Quantum free energy of two quartic wells joined by a spring at T = 1

With ħ and Boltzmann's constant 1, H = (p_x² + p_y²)/2 + V on the whole plane, and V = (x − y)² + (1/4)x⁴ + (1/2)y⁴. Bound F = −T ln Z, where Z = tr e^(−H/T).

Bounds are rounded outwards (lower ones down, upper ones up), and the gaps between them come from the printed numbers, unless stated otherwise.

Expanded, V = (1/4)x⁴ + (1/2)y⁴ + x² − 2xy + y².

Take a Gaussian state centred at 0 with covariances [1/2, 1/5; 1/5, 2/5] in position and [6/5, −1/5; −1/5, 7/5] in momentum. By Wick, ⟨x⁴⟩ = 3/4, ⟨y⁴⟩ = 12/25, ⟨x²⟩ = 1/2, ⟨xy⟩ = 1/5 and ⟨y²⟩ = 2/5, so ⟨H⟩ = 13/10 + 3/16 + 6/25 + 1/2 − 2/5 + 2/5 = 891/400. The covariances' product has eigenvalues (n + ½)² = (27 − √73)/50, (27 + √73)/50, and those Bose occupations give the entropy S = Σ[(n + 1)ln(n + 1) − n ln n] ≈ 1.1162. Any state has ⟨H⟩ − TS ≥ F (Gibbs–Bogoliubov), so F ≤ 1.1113.

Oscillator states |n,m⟩ of frequencies 5/3 and 2 have ⟨H⟩ ≈ 0.135000n² + 0.187500m² + 1.56833n + 1.68750m + 1.62792, whose lowest values are 1.628, 3.331, 3.503, 5.206, 5.305, 5.753. By Peierls's inequality their Boltzmann factors sum to at most Z, so all those with n, m ≤ 17 together give F ≤ 1.2795.

From below, V = (4/3)x² − 2xy + (5/3)y² − 1/3 + P with P = (1/4)(x² − 2/3)² + (1/2)(y² − 2/3)² ≥ 0. Dropping P lowers every level, and leaves a harmonic well with floor −1/3, Hessian [8/3, −2; −2, 10/3] and ω² = (9 − √37)/3, (9 + √37)/3. The floor plus Σ T ln(2 sinh(ω/2T)), about −0.333333 + 0.026206 + 1.008817, gives F ≥ 0.7016.

Golden–Thompson, tr e^(A+B) ≤ tr e^A e^B, puts F above its classical value: Z ≤ (T/2π) ∫e^(−V/T). The first factor is 0.159155, and interval arithmetic puts the integral at most 2.9494, so F ≥ 0.7562.

Jensen's inequality for paths about their centroid (Feynman–Hibbs) smears V with variance 1/(12T) = 1/12 into (1/4)x⁴ + (1/2)y⁴ + (9/8)x² − 2xy + (5/4)y² + 35/192. The same formula then bounds Z from below, with an integral of at least 2.1183, so F ≤ 1.0873.

Another split, picked for its gap in a larger basis, is V = 3x² − 2xy + 4y² − 17/2 + P with P = (1/4)(x² − 4)² + (1/2)(y² − 3)². Now keep P, and let Π project on the harmonic well's states of few quanta. The levels of ΠHΠ bound F from above. Replacing P by the smaller PΠ(ΠPΠ)⁻¹ΠP (Bazley–Fox) bounds it from below, and changes only finitely many harmonic levels, so the rest sum exactly. Gaps are relative to the estimated mean energy above V's minimum, Δ ≈ 2.21.
quanta | states | F ≥ | F ≤ | gap/Δ | time
1 | 3 | −2.213 | 1.409 | 164% | <0.01 s
2 | 6 | −0.397 | 1.211 | 73% | <0.01 s
4 | 15 | 1.012 | 1.088 | 3.4% | <0.01 s
6 | 28 | 1.0703 | 1.0730 | 0.12% | 0.01 s
8 | 45 | 1.07154 | 1.07173 | 0.0086% | 0.01 s
12 | 91 | 1.0716004 | 1.0716020 | 7.2×10⁻⁵% | 0.04 s
16 | 153 | 1.0716008 | 1.0716009 | 4.5×10⁻⁶% | 0.09 s
With 15 states the first levels lie in [1.5220, 1.5228], [2.61, 2.68], [3.82, 3.84], [3.99, 4.06], [4.37, 5.25], [5.22, 6.22]. With the first split, 45 states would leave an unrounded gap of 0.12% of Δ. That split's harmonic bound beats the first row's lower bound.

These are the bounds on F over a range of temperatures, with each simple method's parameters chosen anew.
T | harmonic: F ≥ | classical: F ≥ | 153 states | Gaussian: F ≤ | Peierls: F ≤ | Hibbs: F ≤
2 | −1.299 | −0.808 | [−0.611, −0.610] | −0.509 | −0.296 | −0.607
1 | 0.701 | 0.756 | [1.071, 1.072] | 1.112 | 1.280 | 1.088
1/2 | 1.226 | 0.964 | [1.464, 1.465] | 1.482 | 1.600 | 1.543
1/4 | 1.325 | 0.777 | [1.519, 1.520] | 1.531 | 1.628 | 1.890